Free energy of the spin-½ Heisenberg antiferromagnet on the kagome lattice at T = 4

The infinite kagome lattice has sites A, B and C in each cell (x,y). The bonds are A–B, A–B(−1,0), A–C, A–C(0,−1), B–C, B–C(1,−1) and their translates, where a bare letter means cell 0. Each site has Pauli matrices σ = (X, Y, Z), and H is the sum of σᵢ·σⱼ over bonds. Bound f = −T ln tr e^(−H/T) per site.

Bounds are rounded outwards (lower ones down, upper ones up). Gaps and their scale Δ come from the printed numbers, and Δ is rounded up.

Cover the lattice with copies of a tile of N sites. The product of their Gibbs states gives Nf ≤ −T ln tr e^(−H_tile/T) + ⟨cut bonds⟩ (Gibbs–Bogoliubov). For a lower bound, put bonds related by H's symmetries in one class, and divide each coupling in the tile by the share of its class that the tiles keep. H is then the mean of that tiling's symmetric images, and as f is concave in H, Nf is at least the scaled tile's free energy.

The tile 1 = A, 2 = B, 3 = C has these levels.
total spin 1/2: −3 (×2)
total spin 3/2: 3
The trace is 4e^(3/4) + 4e^(−3/4) ≈ 10.3575, and the cut bonds average zero, so f ≤ −3.1169. Scaling 1–2, 1–3, 2–3 by 2 makes the trace 4e^(3/2) + 4e^(−3/2) ≈ 18.819, so f ≥ −3.9132.

The tile 1 = A(0,−1), 2 = B(0,−1), 3 = C(0,−1), 4 = A, 5 = B, 6 = C, repeated by (1,0) and (0,2), has these levels.
total spin 0: −9, −1 − 4√2, −5 (×2), −1 + 4√2
total spin 1: the characteristic polynomial has the factor E³ + E² − 33E − 1, and the levels are −7 (×2), −6.252, −5, −1 (×2), −0.030, 1, 5.283
total spin 2: 2 − √17, 1 (×3), 2 + √17
total spin 3: 7
With them unrounded, the trace is e^(9/4) + 6e^(7/4) + e^(1.66) + 3e^(1.56) + 5e^(5/4) + … ≈ 117.73, so f ≤ −3.1789. Scaling 1–2, 1–3, 2–3, 3–4, 4–5, 4–6, 5–6 by 12/7 makes the trace e^(27/7) + 6e^(3) + e^(2.85) + 3e^(2.68) + 5e^(15/7) + … ≈ 309.1, so f ≥ −3.8225.

These are the bounds from the most compact tiles found, with times that leave out that search.
N | bonds kept | f ≥ | f ≤ | time
3 | 3 of 6 | −3.9132 | −3.1169 | 0.01 s
6 | 7 of 12 | −3.8225 | −3.1789 | 0.01 s
9 | 12 of 18 | −3.6734 | −3.2182 | 0.05 s
12 | 18 of 24 | −3.5913 | −3.2689 | 2 s

Now order the sites by y, then x, then letter. Give each a shield, a few earlier sites, and let h be its bonds to earlier sites. By strong subadditivity, f is at least the mean over sites of ⟨h⟩ − T[S(site and shield) − S(shield)]. Each term alone is at least −T ln λmax(R), where R is e^(−h/T) traced over the site.
A has the earlier neighbours B(−1,0), C(0,−1), and R has eigenvalues 2.000, 2.621 (×3). Its shield then grows by C(1,−1), C(−1,0), C(2,−1), C(−2,0).
B has the earlier neighbours A, C(1,−1), and R has eigenvalues 2.000, 2.621 (×3). Its shield then grows by C(2,−1), C(−1,0), C(3,−1), C(−2,0).
C has the earlier neighbours B, A, and R has eigenvalues 2.000, 2.621 (×3). Its shield then grows by C(−1,0), C(2,−1), C(−2,0), C(1,−1).
So −(4/3) ln(2.621 × 2.621 × 2.621) gives f ≥ −3.86. The Markov entropy decomposition instead minimizes that mean over density matrices that agree wherever their images under H's symmetries overlap, with shields grown to k sites. Its gap to the best tiling's f ≤ −3.2689 is given relative to Δ = 0.680, the most that the best lower bound lets f lie below −T ln 2.
k | unknown averages | f ≥ | gap/Δ | time
2 | 2 | −3.4979 | 34% | 0.1 s
3 | 13 | −3.4593 | 28% | 0.1 s
4 | 52 | −3.4557 | 27% | 0.4 s
5 | 233 | −3.4556 | 27% | 2 s
6 | 600 | −3.4523 | 27% | 9 s

These are some uncertified averages in the density matrices that attain those bounds, with a dash where none of them holds the sites.
average | k = 2 | k = 3 | k = 6
⟨XX⟩ on A, B | −0.219 | −0.211 | −0.207
⟨ZZ⟩ on A, C(1,−1) | 0.333 | 0.036 | 0.033
⟨ZZ⟩ on B(−1,0), C(1,−1) | – | −0.011 | −0.005
⟨ZZ⟩ on C(0,−1), C(1,−1) | – | −0.011 | −0.012
⟨ZZ⟩ on A, C(2,−1) | – | 0.043 | 0.001

For comparison, the high-temperature series −T ln 2 − 3T⁻¹ + (17/2)T⁻³ is no bound. It is set beside the bounds on f here.
T | k = 5 ≥ | tiles ≤ | series
16 | −11.277 | −11.229 | −11.276
8 | −5.911 | −5.816 | −5.904
4 | −3.456 | −3.268 | −3.390
2 | −2.510 | −2.172 | −1.824
1 | −2.212 | −1.735 | 4.807